Bounds from concavity in the extended Hubbard model of polydendralene

An infinite chain of C2H2 units is modelled by one π orbital on each of the sites A, B (carbon). Each cell's bonds, with the far end's cell offset in brackets, are of two types:
  α: A–B, with t = 2.6
  β: A–A(1), with t = 2.2
Coordination numbers are 3 for A, and 1 for B.

  H = Σ_bonds [−t T_ij + V q_i q_j] + Σ_sites (U/2) q_i²,

with T_ij = Σ_σ (c†_iσ c_jσ + h.c.) and q_i = n_i − 1. Here V = 2 and U = 8. Energies are in eV. There is n = 1 electron per site, and e is the ground-state energy per site. What do energy bounds at other values of U prove about w = ⟨∂H/∂U⟩ per site, in any ground state at U = 8?

Bounds on e and w are rounded outwards (lower ones down, upper ones up). Gaps come from the printed numbers.

Here w = 0.25⟨q_i² on A⟩ + 0.25⟨q_i² on B⟩, averaged over equivalent terms. The ground state at U = 8 is a trial state at any other U, so e(U) ≤ e(8) + (U − 8)w. A lower bound at a larger U therefore limits w from below, and one at a smaller U from above.

Lower bounds come from Anderson's argument. In a symmetry-averaged state equivalent terms have equal means, so one cell of H has the same mean as any cluster operator h with the same total coefficient for each type of term. That mean is at least the lowest level of h over all particle numbers. The coefficients are optimized on the sites A0 A1 B1 A2, and then on A0 A1 B1 A2 B2 A3 B3 A4, there with T_ij and S_i·S_j allowed on further pairs (S_i the spin at i), in 9 s a point. Sites are named by position, so B1 is site B of cell 1. Upper bounds are from matrix-product states of bond dimension up to 56. The gap between the two is given relative to the energy that the upper bound gains over uncorrelated sites, filled at random so as to minimize just the on-site terms. These have energy 0.

At U = 8, with sites numbered from 1 as listed, the coefficients on four sites round to
  h = −2.6 T_23 − 2.2(T_12 + T_24)/2 + 0.09(q_1² + q_4²)/2 + 3.91 q_2² + 4 q_3² + 2 q_2 q_3 + 2(q_1 q_2 + q_2 q_4)/2.
With 0, 1, 2, … electrons the lowest levels are about 12.00, 2.09, −3.56, −3.759, −3.760, −3.759, −3.56, 2.09, 12.00. The proved minimum gives e ≥ −3.7597/2 ≥ −1.8799. A separate certificate, not shown, has less rounded coefficients, and its own minimum over all particle numbers gives −1.8798.

At U = 16, the coefficients on four sites round to
  h = −2.6 T_23 − 2.2(T_12 + T_24)/2 + 0.03(q_1² + q_4²)/2 + 7.97 q_2² + 8 q_3² + 2 q_2 q_3 + 2(q_1 q_2 + q_2 q_4)/2.
The levels are about 20.00, 6.11, −2.01, −2.229, −2.229, −2.229, −2.01, 6.11, 20.00. The proved minimum gives e ≥ −2.2291/2 ≥ −1.1146. A separate certificate with less rounded coefficients gives −1.1145.

The table's other lower bounds, including all those on 8 sites, come from separate certificates that are not shown. Unless stated otherwise, what follows uses the better lower bound in each row.
U | lower bound, 4 sites | lower bound, 8 sites | upper bound | gap
0 | −3.7587 | −3.5941 | – | –
2 | −3.0653 | −3.0143 | – | –
4 | −2.5705 | −2.5343 | −2.5297 | 0.18%
6 | −2.1914 | −2.1420 | – | –
8 | −1.8798 | −1.8247 | −1.8200 | 0.26%
12 | −1.4195 | −1.3645 | – | –
16 | −1.1145 | −1.0654 | −1.0617 | 0.35%
24 | −0.7609 | −0.7237 | – | –
32 | −0.5713 | −0.5425 | – | –

The chords from U = 8 are:
  to 0: w ≤ (−1.8200 + 3.5941)/8 ≤ 0.222
  to 2: w ≤ (−1.8200 + 3.0143)/6 ≤ 0.200
  to 4: w ≤ (−1.8200 + 2.5343)/4 ≤ 0.179
  to 6: w ≤ (−1.8200 + 2.1420)/2 ≤ 0.161
  to 12: w ≥ (−1.3645 + 1.8200)/4 ≥ 0.113
  to 16: w ≥ (−1.0654 + 1.8200)/8 ≥ 0.094
  to 24: w ≥ (−0.7237 + 1.8200)/16 ≥ 0.068
  to 32: w ≥ (−0.5425 + 1.8200)/24 ≥ 0.053
So 0.113 ≤ w ≤ 0.161, from U = 12 and 6. The trial state has 0.142 (uncertified). With four sites the range is 0.100 to 0.186.

At U = 4 the best chords go to 6 and 2: w ≥ (−2.1420 + 2.5297)/2 ≥ 0.193 and w ≤ (−2.5297 + 3.0143)/2 ≤ 0.243, against 0.217 in the trial state.
At U = 16 the best chords go to 24 and 12: w ≥ (−0.7237 + 1.0617)/8 ≥ 0.042 and w ≤ (−1.0617 + 1.3645)/4 ≤ 0.076, against 0.060 in the trial state.
Thus w falls by at least 0.117 from U = 4 to 16. Concavity also fills in the table: e(10) is at least the average of −1.8247 and −1.3645, so at least −1.5946, and at most −1.8200 + 2 × (0.161) ≤ −1.4980 eV.